A Delsarte–Yudin test of a regular simplex with 23 vertices with all antipodes as a ground state of 1/r on S²¹

N = 46 classical particles lie on the unit sphere in ℝ²², and r is the chord between two. The energy E sums 1/r over all 1035 pairs, and E₀ is its minimum. The candidate is the vectors in ℝ²³ with 1 entry 22 and 22 entries −1, normalized, in the hyperplane of zero sum, together with their negatives.

Bounds are rounded outwards (lower ones down, upper ones up). Unlike other decimals, differences from a bound (also as percentages) use its printed value.

Each has squared length 506. Moving j of the positive entries, in C(1, j) C(22, j) ways, lowers the dot product by 529j, so the inner product of the unit vectors is 1 − (23/22)j. The negatives repeat each count with the opposite sign.

With t = x·y = 1 − r²/2, a pair has f(t) = 1/(2 − 2t)^(1/2). The zonal polynomials of S²¹ are P₁ = t, P₂ = (22t² − 1)/21, P₃ = (8t³ − t)/7, P₄ = (208t⁴ − 48t² + 1)/161, … Decimals are calculated from unrounded values, and then rounded.
t | partners n | f | P₂ | P₃ | P₄
−1 | 1 | 0.5 | 1 | −1 | 1
−1/22 | 22 | 0.691564075 | −1/22 | 17/2662 | 82/14641
1/22 | 22 | 0.723746864 | −1/22 | −17/2662 | 82/14641
So E/N = ½ Σ n f = 15.8184203. The candidate's structure factors S_k = 1 + Σ n P_k are S₁ = 0, S₂ = 0, S₃ = 0, S₄ = 2990/1331, so it's a 3-design. Any configuration's S_k are sums of squares, and for h = Σ c_k P_k,
2E/N = 46c₀ − h(1) + Σ n (f − h) + Σ_(k≥1) c_k S_k.
A bound needs h ≤ f and c₁, c₂, … ≥ 0.

Interpolating f at its own −1, −1/22, −1/22, 1/22, 1/22 gives Newton coefficients 0.5, 0.200686174, 0.136255284, 0.114432397, 0.102595988, and h = 0.719759418 + 0.381264125 P₁ + 0.276071825 P₂ + 0.193980359 P₃ + 0.0794132407 P₄. It proves E₀/N ≥ 15.72922, and misses the candidate by (c₄S₄)/2 ≈ 0.0892.

In an ideal 3-design, the 45 partners would have Σt = −1, Σt² = 12/11, Σt³ = −1. Gauss quadrature puts them at the roots of 253t² + 231t − 1, that is at −0.9174, 0.0043, with weights 1.3, 43.7. Let h touch f nearby. The divided differences of f at −6/7, −6/7, 0, 0 are
order 0: 0.518874522, 0.518874522, 0.707106781, 0.707106781
order 1: 0.139696987, 0.219604303, 0.353553391
order 2: 0.0932252022, 0.156273936
order 3: 0.0735568558
Newton's products expand as
t + 6/7 = 6/7 + P₁
(t + 6/7)² = 841/1078 + (12/7) P₁ + (21/22) P₂
(t + 6/7)²t = 6/77 + (337/392) P₁ + (18/11) P₂ + (7/8) P₃
So h = 0.717075993 + 0.362747998 P₁ + 0.209353457 P₂ + 0.0643622489 P₃. The slack f − h = (t + 6/7)²t² f⁽⁴⁾(ξ)/24 is nonnegative, like every derivative of f. Hence E₀/N ≥ (46c₀ − h(1))/2 ≈ (46 × 0.717075993 − 1.3535397)/2, and
15.81597 ≤ E₀/N ≤ 15.81843.

These bounds differ by 0.00246, which is 0.63% of the 0.393 saved over random positions. Of the slack, 13.9% comes from t = −1, 36.8% from t = −1/22 and 49.3% from t = 1/22. The best of 100 numerical descents has the candidate's energy, to 0.01% of the gap, so its optimality is left open here.

Lower degrees give 15.736 (degree 1, contacts at −0.022) and 15.8130 (degree 2, contacts at −1, 0.002).